Casimir inequalities for the spin-2 Heisenberg chain

Each site n ∈ ℤ has a spin Sₙ of length 2 (ħ = 1), and

H = Σₙ Sₙ·Sₙ₊₁.

Bound the ground-state energy per site, e, in exact rationals by adding angular momenta.

Bounds and percentage ranges are rounded outwards (lower ends down, upper ends up), but a fraction's decimal after ≈ is rounded to the nearest. The gap and percentages come from the printed bounds.

Averaged over n, let x = ⟨Sₙ·Sₙ₊₁⟩, so that e = x. A block here is two groups of spins, with one coupling inside each and one between them. The pairs in a group of total length A add up to [A(A + 1) − Σs(s + 1)]/2, and groups of lengths A ≥ B have a scalar product in [−B(A + 1), AB]. A block's lowest level is a linear inequality on the means, and a linear program combines these.

Single bonds give x ≥ −6, so e ≥ −6.

Blocks of three spins:
- S₂·(S₁ + S₃) ≥ −2×(4 + 1), so x ≥ −5 (the last optimum had −6).
Then e = x ≥ −5. An optimal point is x = −5. Such blocks of four, five or six gain nothing in x alone.

All two-group blocks of up to six among seven consecutive spins, with 6 unknowns, stay at −5.

From above, take products of blocks in which two groups at full length are coupled to their least total spin. The projection theorem gives the moments, and a bond between blocks has their product. Periods of 1, 2, 3, 4 and 6 sites were searched.
- Single spins, repeated every two sites: point S₁ up and S₂ down. Then x = −4, so e ≤ −4.
- Pairs: nothing lower was found.
- Up to five spins, repeated every six sites: couple S₁ + S₃ (spin 4) with S₂ to total spin 2, pointing up, so that, for example, ⟨S₁·S₂⟩ = −5, ⟨Sᶻ₁⟩ = 5/3 and ⟨Sᶻ₂⟩ = −4/3; likewise S₄ + S₆ with S₅, pointing down. Then x = (−4×5 − 2×25/9)/6 = −115/27, so e ≤ −115/27 ≈ −4.2593.

Numerically, locally translation-invariant density matrices on 5 spins certify e ≥ −4.861 (1 s), and a matrix-product state of bond dimension 32 certifies e ≤ −4.760 (1 s). The gap between the rational bounds −5 and −115/27 is 0.741, about 16% of |e| ≈ 4.760. By the numerical bounds, the rational lower bound's own error is 18 to 33% of that gap.

The matrix-product state has x = −4.761 (uncertified).